Freezing one spin at a time: a lower bound for a seven-site cluster with 11 bonds in the Hubbard model

The seven sites have one orbital each, and the 11 bonds are 1–2–…–7, 1–6, 2–4, 2–7, 3–6 and 4–7. The Hamiltonian is H = −t Σ hᵢⱼ + U Σ nᵢ↑nᵢ↓, where hᵢⱼ = Σσ (c†ᵢσ cⱼσ + h.c.) hops along a bond. Here t = −1 and U = 4, so energies are in units of |t|.

We bound E₀, the lowest energy of this finite lattice model with eight electrons, from below using only 7×7 matrices.

Bounds are rounded outwards (lower ones down, upper ones up), unless marked “about”. Gaps and percentages come from the printed numbers.

The one-electron levels are −2.732, −1.618, −0.303, 0, 0.618, 0.732 and 3.303, so eight free electrons close a shell below a gap of 0.618. Minimizing the one-body part and the interaction separately gives about −5.31. From above, the best determinant found, with Sᶻ = 1, gives −1.363 and a Lanczos vector of spin 1 over 1225 determinants gives E₀ ≤ −1.862, a correlation energy of 0.499.

Every multiplet has a state with four electrons of each spin. Write H = H↑ + H↓, where H↑ has the up spins' one-body terms and half of the interaction. The down electrons don't move in H↑ (a Falicov–Kimball model), so its minimum is found by freezing them on four sites, raising those by 2, and filling the lowest four levels. H↓ has the same minimum. There are 35 patterns, in 15 symmetry classes, and all were bounded in interval arithmetic in <0.01 s. These are the lowest eight and the highest two. A bond is cut if just one of its ends holds a frozen electron.

frozen on | equivalent patterns | bonds cut | moving electrons there | energy ≥
{1, 2, 4, 6} | 2 | 8 | 1.37 | −1.4951
{1, 2, 4, 5} | 1 | 6 | 1.42 | −1.3644
{1, 2, 5, 6} | 2 | 6 | 1.48 | −1.3448
{1, 2, 3, 6} | 4 | 5 | 1.36 | −1.2249
{2, 3, 6, 7} | 2 | 6 | 1.26 | −1.1437
{1, 2, 3, 5} | 4 | 7 | 1.43 | −1.1305
{1, 3, 5, 6} | 2 | 5 | 1.47 | −1.0602
{1, 3, 4, 7} | 2 | 8 | 1.32 | −1.0588
{1, 2, 3, 4} | 4 | 5 | 1.37 | −0.7693
{2, 3, 4, 7} | 1 | 4 | 1.38 | −0.5725

With {1, 2, 4, 6} frozen, the filled levels are −1.849, −0.386, 0 and 0.740, and the next is 2.094. Before rounding, the filled levels add up to the table's first energy, so E₀ ≥ 2×(−1.4951) = −2.9902. That closes 67% of the distance from −5.31 to the upper bound and leaves 226% of the correlation energy.

Nothing yet makes the frozen and the moving electrons share one density, as the two spins do at Sᶻ = 0 in any multiplet. Adding Σ wᵢ(nᵢ↑ − nᵢ↓) to H↑ and subtracting it from H↓ leaves H unchanged, and keeps the halves mirror images. A moving electron now pays wᵢ and a frozen one −wᵢ. The table gives mean densities per spin and site for the pattern above, each rounded on its own, and tuned values of w, with w₁ = 0.

equivalent sites | frozen | moving | trial state | w
1, 5 | 1/2 | 0.59 | 0.54 | 0
2, 4 | 1 | 0.40 | 0.64 | −0.11
3, 7 | 0 | 0.90 | 0.56 | 0.06
6 | 1 | 0.24 | 0.52 | −0.04

lowest patterns now | bonds cut | filled levels' sum ≥ | Σw over the pattern | energy ≥
{2, 3, 6, 7} | 6 | −1.2598 | −0.03 | −1.2298
{1, 2, 4, 6} | 8 | −1.4865 | −0.26 | −1.2265
{1, 3, 4, 7} | 8 | −1.2156 | 0.01 | −1.2256
{1, 2, 5, 6} | 6 | −1.3738 | −0.15 | −1.2238
{1, 3, 5, 6} | 5 | −1.1848 | 0.02 | −1.2048
{1, 3, 6, 7} | 6 | −1.1127 | 0.08 | −1.1927

So E₀ ≥ 2×(−1.2298) = −2.4596, and the gap shrinks by 47%, to 120% of the correlation energy. For other U and electron numbers N the same steps give:

U | N | a lowest pattern at w = 0 | bonds cut | E₀ ≥ | with tuned w | E₀ ≤ (determinant)
−4 | 8 | {1, 3, 5, 7} | 10 | −21.345 | −21.186 | −19.915
0.5 | 8 | {1, 2, 5, 6} | 6 | −8.405 | −8.111 | −8.069
2 | 8 | {1, 2, 4, 6} | 8 | −5.890 | −5.324 | −4.672
8 | 8 | {1, 2, 4, 6} | 8 | 2.117 | 2.550 | 4.167
16 | 8 | {2, 3, 6, 7} | 6 | 11.065 | 11.286 | 12.904
4 | 2 | {2} | 4 | −5.278 | −5.052 | −4.805
4 | 4 | {3, 7} | 6 | −7.742 | −7.132 | −6.234
4 | 6 | {1, 5, 6} | 4 | −6.878 | −6.420 | −5.175
4 | 10 | {1, 2, 3, 4, 6} | 5 | 4.609 | 4.866 | 5.525
4 | 12 | {1, 2, 3, 4, 6, 7} | 2 | 13.558 | 13.819 | 14.031